The best order of 7 unequal screened charges in a linear harmonic trap

7 classical particles move on the x axis: 3 of kind A (charge q = 1, trap energy 0.5x²), 1 of kind B (charge q = 2, trap energy x²), 2 of kind C (charge q = 6, trap energy 3x²) and 1 of kind D (charge q = 9, trap energy 4.5x²). A pair at distance r adds qq′ exp(−r)/r. Find the order in the ground state, and enclose its energy E₀.

Bounds, including the cost of other orders, are rounded outwards (lower ones down, upper ones up), and the closest rival's energy down and its slack up. Percentages come from the printed bounds.

Clusters first. Write each trap energy as kx²/2. The k total 26, so Lagrange's identity bounds the trap energy below by Σ_pairs kk′r²/52, and each pair can be minimized alone.
pair | number | energy | best r | minimum
AA | 3 | (1/52)r² + exp(−r)/r | 2.13 | 0.1430
AB | 3 | (1/26)r² + 2 exp(−r)/r | 2.13 | 0.2861
AC | 6 | (3/26)r² + 6 exp(−r)/r | 2.13 | 0.8582
AD | 3 | (9/52)r² + 9 exp(−r)/r | 2.13 | 1.2874
BC | 2 | (3/13)r² + 12 exp(−r)/r | 2.13 | 1.7165
BD | 1 | (9/26)r² + 18 exp(−r)/r | 2.13 | 2.5747
CC | 1 | (9/13)r² + 36 exp(−r)/r | 2.13 | 5.1494
CD | 2 | (27/26)r² + 54 exp(−r)/r | 2.13 | 7.7242
So E₀ ≥ 36.90. The sum of a triple's three such pair energies has the minimum (certified as below) AAA 0.558 (×1), ABA 0.873 (×3), ACA 2.047 (×6), ADA 2.912 (×3), ACB 3.219 (×6), ADB 4.524 (×3), ACC 7.797 (×3), ADC 10.880 (×6), BCC 10.362 (×1), BDC 13.972 (×2), CDC 25.871 (×1). Each pair lies in 5 triples, and dividing the total by 5 gives E₀ ≥ 41.98. The 35 clusters of 4, divided by 10, give 47.38. The 21 clusters of 5, divided by 10, give 52.14.

In a fixed order each pair energy is convex in x′ − x, so it lies above its tangent at trial positions, a constant force qq′ e⁻ʳ(1 + r)/r². The particles then decouple. With G the net force on one from the others, minimizing kx²/2 − Gx gives E ≥ E_trial − Σ (kx − G)²/(2k) for that whole order. Take AACDCBA at −3.26, −2.61, −1.59, −0.11, 1.35, 2.47, 3.28. For each later particle, a row gives the distance, the pair energy and the force on that particle.
A₁ | 0.65, 0.80315, 2.039 | 1.67, 0.67634, 1.081 | 3.15, 0.12243, 0.161 | 4.61, 0.01295, 0.016 | 5.73, 0.00113, 0.001 | 6.54, 0.00022, 0.0003
A₂ | 1.02, 2.12115, 4.201 | 2.5, 0.29551, 0.414 | 3.96, 0.02888, 0.036 | 5.08, 0.00245, 0.003 | 5.89, 0.00047, 0.001
C₃ | 1.48, 8.3057, 13.918 | 2.94, 0.64734, 0.868 | 4.06, 0.05098, 0.064 | 4.87, 0.00945, 0.011
D₄ | 1.46, 8.58956, 14.473 | 2.58, 0.52866, 0.734 | 3.39, 0.08949, 0.116
C₅ | 1.12, 3.49585, 6.617 | 1.93, 0.45124, 0.685
B₆ | 0.81, 1.09841, 2.454
particle | G | kx | slack
A₁ | −3.2983 | −3.26 | 0.00073
A₂ | −2.616 | −2.61 | 1.8×10⁻⁵
C₃ | −9.579 | −9.54 | 0.00013
D₄ | −0.83 | −0.99 | 0.0014
C₅ | 8.091 | 8.1 | 6.8×10⁻⁶
B₆ | 4.965 | 4.94 | 0.00016
A₇ | 3.2673 | 3.28 | 8.1×10⁻⁵
The rows' pair energies sum to 1.61622 + 2.44846 + 9.01347 + 9.20771 + 3.94709 + 1.09841, and the trap adds 33.30620. The minimum for AACDCBA is therefore in [60.6350, 60.6376].

trial for AACDCBA | lower | upper | gap/E₀
equal spacing 1.1 from −3.4, matched to the equilibrium | −18 | 69 | 143%
equilibrium rounded to 0.1 | 60.10 | 60.69 | 0.97%
equilibrium rounded to 0.01 | 60.6350 | 60.6376 | 0.0043%
equilibrium rounded to 0.001 | 60.637073 | 60.637141 | 0.00011%
Measured from the final upper bound, the cluster bounds leave 39%, 31%, 22% and 14%.

The closest rival, AACDCAB, taken at −3.27, −2.61, −1.59, −0.11, 1.35, 2.29, 3, has the unbalanced forces 0.062, −0.074, −0.055, 0.185, −0.097, 0.045, −0.046, so it can't go below its energy less its slack, 60.987 − 0.010 = 60.977. Certifying all 210 orders (up to reflection) at their equilibria, in interval arithmetic, took 0.4 s. The table has the lowest 14 and the highest two.
rank | order | spacings | E, at least
1 | AACDCBA | 0.65, 1.02, 1.48, 1.46, 1.12, 0.81 | 60.637134
2 | AACDCAB | 0.65, 1.02, 1.48, 1.46, 0.94, 0.71 | 60.986
3 | AAACDCB | 0.62, 0.53, 0.92, 1.45, 1.49, 1.24 | 61.122
4 | AABCDCA | 0.62, 0.67, 1.04, 1.44, 1.52, 1.21 | 61.297
5 | AACCDBA | 0.65, 1.02, 1.30, 1.43, 1.30, 0.82 | 61.315
6 | ABACDCA | 0.79, 0.63, 0.88, 1.44, 1.52, 1.20 | 61.479
7 | AABDCCA | 0.63, 0.68, 1.21, 1.42, 1.33, 1.20 | 61.574
8 | AACCDAB | 0.65, 1.01, 1.30, 1.43, 1.11, 0.72 | 61.632
9 | ABCDACA | 0.81, 1.12, 1.45, 0.97, 0.86, 1.19 | 61.66
10 | AADCCBA | 0.67, 1.20, 1.44, 1.28, 1.11, 0.80 | 61.66
11 | ABADCCA | 0.79, 0.64, 1.04, 1.42, 1.33, 1.20 | 61.72
12 | AAADCCB | 0.63, 0.55, 1.09, 1.43, 1.30, 1.23 | 61.72
13 | AACDACB | 0.65, 1.02, 1.48, 0.95, 0.84, 1.23 | 61.72
14 | AACADCB | 0.65, 1.01, 0.84, 0.95, 1.48, 1.24 | 61.73
209 | CCBAAAD | 1.34, 0.86, 0.46, 0.35, 0.37, 0.88 | 71.61
210 | CCAAABD | 1.34, 0.71, 0.36, 0.35, 0.46, 1.04 | 71.76
The first equilibrium's energy is at most 60.637135. So 60.637134 ≤ E₀ ≤ 60.637135, and the ground state is AACDCBA. Any inequivalent order costs at least 0.34 more, about 0.56% of E₀.